Weighted clusters for the mixed-spin (3/2, 1/2) Heisenberg model on a bond-depleted checkerboard lattice, J = (1, 0.8)

Spins 3/2 (A sites) and 1/2 (B sites) sit on an infinite checkerboard lattice with 1/2 of its bonds removed. Its 2D cell has four sites (A1, A2, B1, B2), and B1(−1,−1) is B1 shifted by (−1,−1) cells. Each cell's six bonds form two symmetry classes:
class 1, J₁ = 1: A1–B1, A1–B1(−1,−1), A2–B2, A2–B2(1,−1) (making chains)
class 2, J₂ = 0.8: A1–A2, A1–A2(0,1) (making chains)
H = Σ J Sᵢ·Sⱼ counts each bond once, with ħ = 1. Bound the ground-state energy per site, e.

Bounds are rounded outwards (lower ones down, upper ones up). Unless stated otherwise, gaps and percentages come from the printed numbers.

Let c₁, c₂ be the means of ⟨S·S⟩ over each class. Then e = c₁ + 0.4 c₂. Adding angular momenta shows 2c₁ ≥ −2 on a two-arm star (B1, A1, A1(1,1)) and 2c₁ + 2c₂ ≥ −15/2 on a four-arm star (A1, B1, B1(−1,−1), A2, A2(0,1)). Multiplying by 0.3 and 0.2 and summing gives e ≥ −2.1000.

Any state bounds e from above. These repeat a unit along the given cell vectors, perhaps with commuting or disjoint gates on top, so that interval arithmetic can evaluate them on the infinite lattice.
optimized unit | repeated by | e ≤
four unentangled spins | (1,0) (0,1) | −1.65 + 10⁻⁶
four spins with 6 commuting gates exp(−iθSᶻSᶻ), one a bond, in local axes | (1,0) (0,1) | −1.8881
two 10-site clusters | (2,−1) (1,2) | −1.8274
two 10-site clusters joined by one 3-site and three 2-site gates | (2,−3) (1,1) | −1.8772

For Anderson's cluster bound, spread one cell's total couplings, 4 for c₁ and 1.6 for c₂, over the matching terms in a cluster, to make an operator W. Averaged over its symmetry copies, ⟨W⟩ = 4e in the ground state, so e ≥ λ/4 for its lowest eigenvalue λ. The weights can be tuned, and other terms added with weights that cancel over equivalent places, since neither changes that average. These are six of 49 clusters tried with tuned weights, each the best trade-off of bound and simplicity in its size range, except V, picked as a weaker contrast:
I, a class-1 bond with two of its four neighbours: A1, B1, A2(0,1), A2
II, a class-1 bond with three of its four neighbours and one further site: A1, B1, A2(0,1), A2, B1(−1,−1), B2(1,0)
III, a class-1 bond with its four neighbours and one further site: A1, B1, A2(0,1), A2, A1(1,1), B1(−1,−1), B1(1,1)
IV, a class-1 bond with its four neighbours and two further sites: A1, B1, A2(0,1), A2, A1(1,1), B1(−1,−1), B2(1,0), A2(1,1)
V, B1 with its two neighbours and six further sites: B1, A1, A1(1,1), A2(0,1), A2(1,1), B1(1,1), B1(−1,−1), B2(0,1), B2(2,0)
VI, a class-1 bond with its four neighbours and four further sites: A1, B1, A2(0,1), A2, A1(1,1), B1(−1,−1), B2(1,0), A2(1,1), B2, B2(0,1)

The table has certified lower bounds on e, with the number of free weights in brackets. The gap is from a row's best bound to the best trial state's energy, relative to that energy's magnitude, 1.8881.
cluster | sites | bonds by class | equal weights | tuned weights | added pair terms | added four-site terms | gap | seconds
I | 4 | 1+2 | −2.2782 | −2.2782 (1) | −2.2782 (2) | none free | 21% | <0.1
II | 6 | 3+2 | −2.1498 | −2.1234 (3) | −2.1218 (7) | −2.1218 (13) | 12% | 0.2
III | 7 | 4+2 | −2.1561 | −2.0812 (4) | −2.0713 (9) | −2.0713 (21) | 9.7% | 0.3
IV | 8 | 4+3 | −2.1840 | −2.0726 (5) | −2.0360 (14) | −2.0358 (26) | 7.8% | 3
V | 9 | 6+2 | −2.3022 | −2.2205 (2) | −2.2130 (3) | none free | 17% | 1
VI | 10 | 6+3 | −2.2163 | −2.0701 (7) | −2.0350 (23) | not run | 7.8% | 20
On VI, tuned weights close 45% of the gap from −2.2163 and added pair terms 11%. The 8 sites of IV beat the 9 of V by 0.1772.

Number the sites of IV from 1 to 8. Each row's terms share its weight evenly.
for | terms | equal weight | mean in a ground state of that W | tuned weight
c₁ | 1–2 | 1 | −0.816 | 1.9
c₁ | 1–6 | 1 | −1.094 | 0.9
c₁ | 2–5 | 1 | −0.990 | 1.1
c₁ | 3–7 | 1 | −1.224 | 0.1
c₂ | 1–3 | 8/15 | −2.559 | 0.8
c₂ | 1–4 | 8/15 | −2.725 | 0.7
c₂ | 5–8 | 8/15 | −3.363 | 0.1
Equal weights let c₁ be −1.224 on 3–7 but −0.816 on the equivalent 1–2. Tuning gives these two terms the weights 0.10 and 1.9, and both means become −0.976 in a mixture of the tuned W's lowest states. For total Sᶻ = 0, 1, 2, 3, 4, W's lowest levels are −8.2925, −8.2925, −8.2925, −8.1447, −7.7694, and no other sector goes below the least of them. With these rounded weights, interval Cholesky factorization proves W ≥ −8.2925, so e ≥ −2.0732. The table's −2.0726 comes from a separate certificate, with the weights tuned to seven decimals.

That optimum still tells apart operators that the lattice makes equivalent. Added terms equalize the sets (a) and (b) in turn, each the best of up to four tried, using four of the nine further free weights.
set | added terms | mean just before its turn | weight
(a) | S·S on 1–7 | 0.712 | 0.07
(a) | S·S on 2–3 | 0.698 | −0.16
(a) | S·S on 2–8 | 0.610 | −0.7
(a) | S·S on 4–6 | 0.748 | 0.79
(b) | S·S on 1–8 | −1.992 | 0.16
(b) | S·S on 3–5 | −2.312 | −0.16
The seven earlier weights are now 1.94, 1.05, 0.95, 0.06, 0.8, 0.85, −0.05. With this rounding, W ≥ −8.1487, so e ≥ −2.0372, a gain of 0.036. With unrounded weights, the two steps bring 96% and 4% of the gain. The table's −2.0360 comes from a separate certificate, with all 14 free weights tuned to seven decimals.

The best lower bound is the table's entry for VI with added pair terms, whose certificate isn't printed. So −2.0350 ≤ e ≤ −1.8881, which is 0.2381 to 0.3850 below the unentangled state's −1.65. Quantum Monte Carlo on 1024 sites at temperature 1/20 gives an uncertified −1.9400 ± 0.0004, 65% of the way from the lower bound to the upper.
uncertified mean | optimum of cluster VI | best trial state | difference × coefficient in e
c₁ | −0.9520 | −0.8929 | 0.0591
c₂ | −2.7073 | −2.4882 | 0.0876
The last column adds up to 0.1467, which differs from cluster VI's gap of 0.1469 owing to rounding.

Retuning cluster IV, without added terms, at other values of J₂ gives these bounds, beside its uncertified means:
J₂ | e ≥ | c₁ | c₂
0.2 | −1.2598 | −0.99 | −2.66
0.4 | −1.5280 | −0.99 | −2.70
0.6 | −1.7993 | −0.98 | −2.72
1 | −2.3477 | −0.97 | −2.76
1.2 | −2.6244 | −0.96 | −2.77
1.6 | −3.1825 | −0.94 | −2.81
Used as a trial state at another J₂, the original ground state has energy e + (0.5 c₂)(J₂ − 0.8), which can't be below that row's bound. Since e ≤ −1.8881, J₂ = 1.6 gives c₂ ≥ (−3.1825 + 1.8881)/0.4 ≥ −3.236 and J₂ = 0.2 gives c₂ ≤ (−1.2598 + 1.8881)/(−0.3) ≤ −2.094.